Charge transfer with three strictly correlated electrons on 8 sites of a triangular lattice

A finite lattice model has three electrons, at most one per site. Along two unit vectors at 60°, the sites are A (0,0), B (1,0), C (1,1), D (4,0), E (6,0), F (3,1), G (5,1), H (3,2):

  A B     D   E
     C   F   G
          H

The Coulomb pair energy 60/r is rounded to w = 60, 35, 30, 23, 20, 17, 17, 15, 14, 13, 12, 11, 10 at squared distances r² = 1, 3, 4, 7, 9, 12, 13, 16, 19, 21, 25, 31, 36. For 0 ≤ x ≤ 0.7 the mean occupations are ρ = A x, B 0.1 + x, C 0.4, D 0.7 − x, E 0.2, F 0.8 − x, G 0.3, H 0.5. A plan is a mixture of configurations (lists of occupied sites) with these means, and V(x) is the least mean repulsion of any plan.

The pair energies are
   B  C  D  E  F  G  H
A 60 35 15 10 17 11 14
B    60 20 12 23 13 17
C       23 13 30 15 23
D          30 60 35 35
E             23 60 23
F                30 60
G                   35

Lower bounds. For a potential u on the sites, let c be the least of repulsion minus summed u over the 56 configurations. Averaging over a plan gives V(x) ≥ c + Σ u_i ρ_i(x), a line of slope u_A + u_B − u_D − u_F. Each u below is optimal at the stated x, and a configuration that attains c is in brackets.
1. At x = 0, u = (0, 11, 20, 70, 21, 94, 33, 63) has c = 92 − 164 = −72 (ADF) and Σuρ = 178.9 − 153x, so V ≥ 106.9 − 153x.
2. At x = 0.7, u = (39, 66, 47, 15, 0, 20, 3, 14) has c = 91 − 119 = −28 (ABH) and Σuρ = 59.8 + 70x, so V ≥ 31.8 + 70x.
3. Lines 1 and 2 cross at x ≈ 0.34, where u = (13, 21, 30, 22, 0, 28, 9, 21) has c = 73 − 65 = 8 (ACD) and Σuρ = 65.1 − 16x, so V ≥ 73.1 − 16x.
4. Lines 1 and 3 cross at x ≈ 0.25, where u = (0, 8, 17, 58, 15, 85, 24, 57) has c = 92 − 143 = −51 (ADF) and Σuρ = 154.9 − 135x, so V ≥ 103.9 − 135x.
5. Lines 2 and 3 cross at x ≈ 0.48, where u = (39, 47, 28, 20, 0, 25, 8, 19) has c = 91 − 105 = −14 (ABH) and Σuρ = 61.8 + 41x, so V ≥ 47.8 + 41x.
6. Lines 1 and 4 cross at x ≈ 0.17, where u = (0, 8, 17, 64, 21, 85, 30, 57) has c = 92 − 149 = −57 (ADF) and Σuρ = 162.1 − 141x, so V ≥ 105.1 − 141x.
7. Lines 3 and 4 cross at x ≈ 0.26, where u = (16, 24, 33, 25, 0, 52, 9, 42) has c = 82 − 101 = −19 (ACF) and Σuρ = 98.4 − 37x, so V ≥ 79.4 − 37x.
8. Lines 3 and 5 cross at x ≈ 0.44, where u = (13, 21, 28, 20, 0, 25, 8, 19) has c = 73 − 61 = 12 (ACD) and Σuρ = 59.2 − 11x, so V ≥ 71.2 − 11x.
9. Lines 2 and 5 cross at x ≈ 0.55, where u = (39, 66, 47, 20, 0, 25, 8, 19) has c = 91 − 124 = −33 (ABH) and Σuρ = 71.3 + 60x, so V ≥ 38.3 + 60x.
10. Lines 3 and 8 cross at x = 0.38, where u = (13, 21, 29, 21, 0, 27, 8, 20) has c = 73 − 63 = 10 (ACD) and Σuρ = 62.4 − 14x, so V ≥ 72.4 − 14x.

Upper bounds. At both ends, and wherever the highest line changes, a plan attains it:
x = 0: 0.3 DFH + 0.2 CDH + 0.2 CFG + 0.2 DEF + 0.1 BFG costs 0.3·155 + 0.2·81 + 0.2·75 + 0.2·113 + 0.1·66 = 106.9.
Lines 1 and 6, x = 1.8/12 = 0.15: 0.35 CDH + 0.25 BFG + 0.15 ADF + 0.15 EFH + 0.05 CFG + 0.05 DEF costs 0.35·81 + 0.25·66 + 0.15·92 + 0.15·106 + 0.05·75 + 0.05·113 = 83.95.
Lines 6 and 4, x = 1.2/6 = 0.2: 0.3 CDH + 0.2 BFG + 0.1 ADF + 0.1 AFG + 0.1 BDH + 0.1 CEF + 0.1 EFH costs 0.3·81 + 0.2·66 + 0.1·92 + 0.1·58 + 0.1·72 + 0.1·66 + 0.1·106 = 76.9.
Lines 4 and 7, x = 24.5/98 = 0.25: 0.25 BDH + 0.2 AFG + 0.2 CDH + 0.2 CEF + 0.1 BFG + 0.05 AFH costs 0.25·72 + 0.2·58 + 0.2·81 + 0.2·66 + 0.1·66 + 0.05·91 = 70.15.
Lines 7 and 3, x = 6.3/21 = 0.3: 0.3 BDH + 0.2 AFG + 0.2 CEF + 0.1 ACH + 0.1 BFG + 0.1 CDH costs 0.3·72 + 0.2·58 + 0.2·66 + 0.1·72 + 0.1·66 + 0.1·81 = 68.3.
Lines 3 and 10, x = 0.7/2 = 0.35: 0.3 BDH + 0.15 ACH + 0.15 AFG + 0.15 BFG + 0.15 CEF + 0.05 ACD + 0.05 CEH costs 0.3·72 + 0.15·72 + 0.15·58 + 0.15·66 + 0.15·66 + 0.05·73 + 0.05·59 = 67.5.
Lines 10 and 8, x = 1.2/3 = 0.4: 0.3 BFG + 0.2 ACH + 0.2 BDH + 0.1 ACD + 0.1 AEF + 0.1 CEH costs 0.3·66 + 0.2·72 + 0.2·72 + 0.1·73 + 0.1·50 + 0.1·59 = 66.8.
Lines 8 and 5, x = 23.4/52 = 0.45: 0.3 BFG + 0.25 ACH + 0.15 ACD + 0.15 BEH + 0.1 BDH + 0.05 AEF costs 0.3·66 + 0.25·72 + 0.15·73 + 0.15·52 + 0.1·72 + 0.05·50 = 66.25.
Lines 5 and 9, x = 9.5/19 = 0.5: 0.3 BFG + 0.2 ACD + 0.2 ACH + 0.2 BEH + 0.1 ABH costs 0.3·66 + 0.2·73 + 0.2·72 + 0.2·52 + 0.1·91 = 68.3.
Lines 9 and 2, x = 6.5/10 = 0.65: 0.4 ABH + 0.15 ACG + 0.15 BCG + 0.15 BEF + 0.05 ACD + 0.05 ACH + 0.05 BEH costs 0.4·91 + 0.15·61 + 0.15·88 + 0.15·58 + 0.05·73 + 0.05·72 + 0.05·52 = 77.3.
x = 0.7: 0.5 ABH + 0.2 ACG + 0.1 BCE + 0.1 BCG + 0.1 BEF costs 0.5·91 + 0.2·61 + 0.1·85 + 0.1·88 + 0.1·58 = 80.8.
Mixing neighbouring plans attains it in between, so V is exact throughout. Its greatest sag below its end-to-end chord is 27.43, and relative to that the largest gap was 45% with 2 lines, 7.6% with 3 or 4, 3.6% with 5 to 8 and 0.22% with 9.

At a kink two potentials are optimal, so their difference stops a combination of counts n from fluctuating:
x | slope | in every optimal plan
0.15 | −153 → −141 | n(AE) − n(DH) − 2n(F) = −2, and also n(ABCE) = 1
0.2 | −141 → −135 | n(DEG) = 1
0.25 | −135 → −37 | 31n(ABC) − 18n(DF) = 13
0.3 | −37 → −16 | n(EG) − 6n(H) − 7n(F) = −6, and also n(FH) = 1
0.35 | −16 → −14 | n(ABE) = 1
0.4 | −14 → −11 | 2n(F) + n(CDH) = 2
0.45 | −11 → 41 | n(AB) = 1
0.5 | 41 → 60 | n(BC) = 1
0.65 | 60 → 70 | n(ABCE) = 2
For any bias b between −135 and −37, V(x) − bx is least at x = 0.25.